14 s and d bosons between the U(5), O(6) and SU(3) limits: the lowest L = 8 level

In the interacting boson model of a nucleus, 14 bosons occupy one s and five d states. With n_d the number of d bosons, d̃_m = (−1)^m d_(−m) and T_k = [d† × d̃] coupled to rank k,
H = 110 n_d − Q·Q + 5 T₃·T₃, Q = d†s + s†d̃ − 0.4 (√7/2) T₂,
in units of the quadrupole strength. Bound E, the lowest energy with angular momentum L = 8.

After allowing for any numerical error, bounds are rounded outwards (lower ones down, upper ones up), and gaps come from the printed numbers. In the pair matrices, diagonal elements are rounded down, and the others away from zero.

Q = 0.6 Q′ + 0.4 Q″ mixes generators of O(6) and SU(3), so Q·Q = 0.6 Q′·Q′ + 0.4 Q″·Q″ − 0.42 T₂·T₂. In the labels σ of O(6) and τ of O(5), Q′·Q′ = σ(σ + 4) − τ(τ + 3), while Q″·Q″ = C/2 − 3L(L + 1)/8 with the SU(3) Casimir C = λ² + μ² + λμ + 3λ + 3μ, and T₂·T₂ = [4n_d(n_d + 5) − 4τ(τ + 3) + L(L + 1)]/14. Also T₃·T₃ = τ(τ + 3)/2 − L(L + 1)/10. So at L = 8, H = f − 0.6 σ(σ + 4) − 0.2 C, with f = 110.6 n_d + 0.12 n_d² + 2.98 τ(τ + 3) − 23.04, and E is at least the sum of the parts' minima. This L allows τ = 4, 5, 6, 7, 8, … with n_d = τ, τ + 2, …, and f is least at n_d = 4, τ = 4. With σ ≤ 14 and C ≤ 28·31 (at λ = 28, μ = 0), E ≥ 504.72 − 151.2 − 173.6 ≥ 179.92. The first two parts both conserve τ, and together are tridiagonal in n_d, since σ(σ + 4) = 14·18 − P†P with P = d̃·d̃ − s². At τ = 4 the diagonal is (407.52, 626.32, 855.68, 1095.6, 1346.08, 1607.12) and the off-diagonal −0.6·(√2340, √3360, √3060, √1824, √420), with no eigenvalue below 403.68. Next, τ = 5 has none below 540.70, τ = 6 none below 685.22 and τ = 7 none below 837.20, nor do the remaining τ. So E ≥ 403.68 − 173.6 ≥ 230.08.

H is also a sum over 91 pairs, once one-body terms are shared among 13 partners. On the pair states (s², d²) of spin 0, (sd, d²) of spin 2 and d² of spin 4, the pair Hamiltonian, rounded so that its lowest eigenvalues can only fall, is [−0.7693, −4.4722; −4.4722, 3.243], [6.5169, 1.4967; 1.4967, 25.923] and 18.643, with lowest eigenvalues ≥ −3.6648, 6.4021 and 18.643. So E ≥ 91·(−3.6648) ≥ −333.50. Fixing ⟨L·L⟩ = 72 gives 30.64. That optimum is no state, since its unrounded moments give ⟨|d†s − s†d̃|²⟩ ≈ −44 and ⟨T₃·T₃⟩ ≈ −0.37.

Squares of one-body operators can't be negative, so they can be subtracted from H first, as can any multiple of L·L − 72, which vanishes in this sector. The best choice, rounded, is O₁†·O₁ + 2.09 (L·L − 72), with O₁ = −0.4 d†s + 2.4 s†d̃. The pair matrices become [0.7613, −0.1789; −0.1789, 27.1613], [0.7813, 1.4967; 1.4967, 37.3013] and 0.7613, with lowest eigenvalues ≥ 0.76, 0.72 and 0.7613. So E ≥ 91·0.72 ≥ 65.52. Unrounded, the bound is 70.07. Reoptimized, it falls to 30.79 without the squares of rank 2, while any other one kind can be left out to these digits.

The lowest L = 8 states of the three symmetry limits, and diagonalization (351 states), give upper bounds. The relaxations' moments are uncertified.
source | bound on E | ⟨n_d⟩ | ⟨n_d²⟩ | ⟨Q·Q⟩ | ⟨T₃·T₃⟩
U(5) vibrator | ≤ 337.93 | 4.00 | 16.00 | 136.08 | 6.80
O(6) γ-soft rotor | ≤ 573.85 | 7.00 | 52.00 | 230.16 | 6.80
SU(3) rotor | ≤ 847.24 | 9.43 | 91.85 | 262.81 | 14.50
diagonalization | ≤ 324.40 | 4.13 | 17.27 | 164.22 | 6.91
with squares (40 ms) | ≥ 70.07 | 1.27 | 17.63 | 85.70 | 3.25
pairs and L·L (20 ms) | ≥ 30.64 | 1.86 | 26.06 | 172.27 | −0.37
So 230.08 ≤ E ≤ 324.40, with the lower bound from the tridiagonal matrices. Relative to the quadrupole energy 164.22, the gaps are 88% for the separate Casimirs, 57% for the tridiagonal bound, 179% for pairs with ⟨L·L⟩ fixed and 155% with squares. Those last two fix only the mean of L·L, and mixing 18/203 of the true L = 28 level into the L = 0 one meets that at the energy (18/203)·1696.52 + (185/203)·(−80.19) ≈ 77.35, which no positivity condition could exclude.

Two lower bounds and the upper bound, for even L up to 8:
L | tridiagonal | with squares | E ≤
0 | −218.92 | −80.27 | −80.19
2 | −114.35 | −67.78 | 12.61
4 | −4.62 | −38.55 | 111.02
6 | 110.21 | 7.40 | 214.99
8 | 230.08 | 70.07 | 324.40
E(2) − E(0) lies between 12.41 and 92.88, and the ratio [E(4) − E(0)]/[E(2) − E(0)] between 0.81 and 15.41.